Rydberg blockade on a 3×2 array, at detuning Δ = 0

6 atoms sit on a square grid of spacing 1:
  1  2
  3  4
  5  6
A radius of 1.2 blockades 7 pairs: 1–2, 1–3, 2–4, 3–4, 3–5, 4–6, 5–6. No such pair may be doubly excited. In units of half the Rabi frequency, H = −Σ σˣᵢ − Δk on the allowed configurations, where k counts excited atoms and Δ = 0. Bound the lowest energy E₀.

Bounds, including those on Hψ/ψ, ⟨k⟩ and the cliques' levels, are rounded outwards (lower ones down, upper ones up). Widths come from the printed bounds.

Keeping the blockade only inside the cliques {1,2}, {3,4}, {5,6} enlarges the space, which can only lower the energy. Each clique is then a superatom whose drive grows as √size, with lowest level −√2 > −1.415, so E₀ ≥ −3×1.415 = −4.245.

Off-diagonal elements are ≤ 0, so E₀ ≥ min Hψ/ψ for any ψ > 0 (Barta). The N(k) configurations with k excitations leave at most F(k) atoms free to be excited. Take ψ = 0.71ᵏ. Then Hψ/ψ (last column) is lowest for an excited set that leaves the most free:
k | N | such a set | its free atoms | F | −k/0.71 − 0.71F ≥
0 | 1 | {} | {1…6} | 6 | −4.26
1 | 6 | {1} | {4,5,6} | 3 | −3.54
2 | 8 | {1,4} | {5} | 1 | −3.53
3 | 2 | {1,4,5} | {} | 0 | −4.23
So this ψ gives E₀ ≥ −4.26. From above, ψ = 0.65ᵏ weights the rows by N×0.4225ᵏ ≈ 1, 2.54, 1.43, 0.151. The unrounded weights give ⟨k⟩ ≥ 1.142, so E₀ ≤ −(2/0.65)⟨k⟩ ≤ −3.51.

Now let ψ be any function of k. Barta gives E₀ ≥ −3.7 if every ratio r(k) = ψ(k+1)/ψ(k) has F(k)r(k) ≤ 3.7 − k/r(k−1). Rounding each down:
  r(0) = 3.7/6 → 0.6166
  r(1) = (3.7 − 1/0.6166)/3 → 0.6927
  r(2) = (3.7 − 2/0.6927)/1 → 0.8127
and finally 3.7 − 3/0.8127 ≈ 0.0086 ≥ 0. This is a tridiagonal eigenproblem with squared off-diagonals (k+1)F(k) = 6, 6, 3. Rayleigh's upper bound replaces F(k) by its mean (k+1)N(k+1)/N(k), giving 6, 2²×8/6 ≈ 5.33, 3²×2/8 ≈ 2.25.

Barta's and Rayleigh's bounds, each optimized separately, with parameters counted after symmetry and widths relative to the 3.55764 that driving provably gains:
  ψ(k), from the two tridiagonal eigenvalues (3 parameters): [−3.6993, −3.5360], 4.6%
  a factor per excited atom (2 parameters): [−4.2427, −3.5215], 20%
  × a function of k (4 parameters): [−3.6993, −3.5397], 4.5%
  × a factor per free atom (6 parameters): [−3.55765, −3.55764], <0.001%
  eigenvector (all 17 configurations): [−3.55765, −3.55764]

Eigenvectors also give E₀ ≥ −3.2754 at Δ = −0.25 and −3.8749 at 0.25. By concavity in Δ, the ground state's ⟨k⟩ lies between 4(3.55764 − 3.2754) = 1.12896 and 4(3.8749 − 3.55764) = 1.26904.